Twelve strictly correlated dipoles in a dome-shaped dot

In the continuous plane, twelve dipoles have a density ρ ∝ (1 − r²/4) for r < 2. Pairs at distance d repel with w = 1/d³. V is the least mean repulsion of any plan, a joint distribution of the 12 positions with density ρ.

Bounds on V are rounded outwards (lower ones down, upper ones up), and percentages come from the printed numbers unless stated otherwise.

A first bound uses only ∫r²ρ = 12·(4/3) = 16. As Σ_{i<j} d² = 12Σ|r_i|² − |Σr_i|², the mean d² of the 66 pairs is at most (2/11)·16 ≈ 2.909, and since w is falling and convex in d², V is at least 66 times w at that d²: V ≥ 13.3.

Upper bounds. The mean number N(r) within r is 1, 2, … at r = 0.413, 0.590, 0.732, 0.857, 0.972, 1.08, 1.19, 1.30, 1.41, 1.54, 1.69. Cut ρ into 2400 thin annuli of equal weight, deal them into 200 equally likely configurations, optimize each one's angles and rotate it at random. Placing dipoles at N(r) = t, 1 + t, 2 + t, … for 0 < t < 1 gives V ≤ 42.72, the zigzag t, 2 − t, 2 + t, 4 − t, 4 + t, … gives 41.95, and annealing the deal gives 41.65 (9 s).

Lower bounds. Suppose w ≥ g = u(r) + u(r′) + Σ_{l≤L} K_l(r, r′) cos lθ at all radii and mutual angles θ, where each kernel K_l is positive semidefinite. Summed over all pairs and self-pairs, its term is a sum of squared multipole moments, which average at least those of ρ (zero for l > 0). So V ≥ 11∫ρu + ½∬ρρK₀ − ½Σ∫ρK_l(r, r). A semidefinite program finds g in 20 radial splines, and interval arithmetic checks it everywhere, lowering it slightly where needed. Gaps to the best plan are relative to its repulsion:
L | unknowns | V ≥ | gap | time | g at r = r′ = 1.1
0 | 210 | 13.15 | 68% | 5 s | 0.094
1 | 420 | 25.28 | 39% | 6 s | 0.257 + 0.277 cos θ
2 | 630 | 33.19 | 20% | 7 s | 0.489 + 0.692 cos θ + 0.297 cos 2θ
3 | 840 | 37.93 | 8.9% | 8 s | 0.760 + 1.175 cos θ + 0.665 cos 2θ + 0.268 cos 3θ
4 | 1050 | 40.18 | 3.5% | 10 s | 1.018 + 1.613 cos θ + 1.025 cos 2θ + 0.527 cos 3θ + 0.190 cos 4θ
6 | 1470 | 41.21 | 1.1% | 16 s | 1.281 + 2.041 cos θ + 1.383 cos 2θ + 0.808 cos 3θ + 0.397 cos 4θ + 0.149 cos 5θ + 0.031 cos 6θ
8 | 1890 | 41.22 | 1.0% | 27 s | 1.282 + 2.044 cos θ + 1.386 cos 2θ + 0.811 cos 3θ + 0.400 cos 4θ + 0.151 cos 5θ + 0.033 cos 6θ + 0.001 cos 7θ
12 | 2730 | 41.23 | 1.0% | 46 s | 1.282 + 2.039 cos θ + 1.377 cos 2θ + 0.807 cos 3θ + 0.398 cos 4θ + 0.151 cos 5θ + 0.035 cos 6θ + 0.001 cos 7θ + 0.001 cos 8θ + 0.005 cos 9θ + 0.005 cos 10θ + 0.002 cos 11θ
Terms of g under 0.0005 in size are left out.

So 41.23 ≤ V ≤ 41.65. What follows is uncertified. In the best plan, multipole fluctuations account for 4% of the unrounded gap (l = 0), 8% (l = 1), 15% (l = 2), 5% (l = 3), 6% (l = 4), 3% (l = 5) and 2% (l = 6). The rest is any other l, w − g on the plan's pairs, and discretization.

The bound's derivative approximates the Kantorovich potential v = δV/δρ; a trap −v would balance the repulsion. The last three columns are averages over the best plan, for a dipole at r and for the count within r:
r | N(r) | ρ | v − v(1.9) | outward force | distance to nearest neighbour | count's variance
0.18 | 0.19 | 1.9 | 15.5 | 3.0 | 0.79 | 0.16
0.32 | 0.61 | 1.9 | 14.9 | 7.3 | 0.72 | 0.24
0.56 | 1.81 | 1.8 | 13.2 | 9.5 | 0.76 | 0.46
0.73 | 2.98 | 1.7 | 11.5 | 11 | 0.79 | 0.36
0.88 | 4.20 | 1.5 | 9.77 | 12 | 0.78 | 0.47
1 | 5.25 | 1.4 | 8.21 | 14 | 0.80 | 0.63
1.1 | 6.16 | 1.3 | 6.91 | 13 | 0.81 | 0.46
1.3 | 8.00 | 1.1 | 4.50 | 11 | 0.88 | 0.50
1.4 | 8.88 | 0.97 | 3.47 | 9.6 | 0.91 | 0.51
1.6 | 10.44 | 0.69 | 1.75 | 7.7 | 0.94 | 0.49
1.8 | 11.57 | 0.36 | 0.490 | 5.5 | 1.0 | 0.43
1.9 | 11.89 | 0.19 | 0 | 4.5 | 1.1 | 0.10

How closely the rounded series for g follow w at r = r′ = 1.1:
θ | w | L = 1 | L = 2 | L = 4 | L = 12
15° | 42.232 | 0.525 | 1.415 | 3.931 | 5.242
30° | 5.417 | 0.497 | 1.237 | 2.832 | 3.374
45° | 1.676 | 0.453 | 0.978 | 1.596 | 1.652
60° | 0.751 | 0.396 | 0.687 | 0.690 | 0.711
75° | 0.416 | 0.329 | 0.411 | 0.270 | 0.397
90° | 0.266 | 0.257 | 0.192 | 0.183 | 0.264
105° | 0.188 | 0.185 | 0.053 | 0.180 | 0.187
120° | 0.145 | 0.119 | −0.006 | 0.131 | 0.142
150° | 0.104 | 0.017 | 0.038 | 0.039 | 0.103
180° | 0.094 | −0.020 | 0.094 | 0.093 | 0.093

Each program's dual is a relaxed pair distribution. In any plan 12 + 2⟨Σ_{i<j} cos lθ⟩ is a mean square, but these distributions need to keep it nonnegative only for l ≤ L:
l | L = 1 | L = 2 | L = 4 | L = 12 | plan
1 | 0.7 | 0.02 | 0.1 | 0.2 | 0.3
2 | −114 | 1.9 | 0.2 | 0.3 | 0.4
3 | 42 | −102 | 4 | 1.3 | 1.4
4 | 127 | 53 | 5 | 8 | 6
5 | −35 | 22 | −62 | 2.7 | 2.6
6 | −86 | 101 | 70 | 1.3 | 3

Some of the plan's configurations, as radii and angles from the outermost, with their repulsion before rounding:
1.7 at 0°, 1.6 at 66°, 1.6 at 186°, 1.4 at 294°, 1.3 at 235°, 1.1 at 142°, 0.90 at 34°, 0.89 at 95°, 0.83 at 335°, 0.67 at 192°, 0.65 at 269°, 0.13 at 69°: repulsion 40.6
1.9 at 0°, 1.8 at 118°, 1.5 at 296°, 1.4 at 181°, 1.3 at 238°, 1.0 at 33°, 1.0 at 83°, 0.90 at 339°, 0.85 at 137°, 0.64 at 278°, 0.59 at 201°, 0.23 at 52°: repulsion 40.4
1.8 at 0°, 1.5 at 173°, 1.5 at 262°, 1.3 at 305°, 1.2 at 84°, 1.1 at 220°, 1.0 at 129°, 1.0 at 38°, 0.80 at 346°, 0.56 at 179°, 0.54 at 271°, 0.29 at 68°: repulsion 42.2
1.9 at 0°, 1.5 at 98°, 1.4 at 179°, 1.3 at 53°, 1.3 at 318°, 1.2 at 226°, 1.0 at 271°, 0.95 at 137°, 0.88 at 10°, 0.54 at 79°, 0.48 at 192°, 0.34 at 312°: repulsion 42.5
1.7 at 0°, 1.7 at 178°, 1.3 at 90°, 1.3 at 268°, 1.1 at 312°, 1.1 at 224°, 1.1 at 133°, 1.1 at 45°, 0.71 at 357°, 0.64 at 179°, 0.42 at 271°, 0.39 at 86°: repulsion 43.0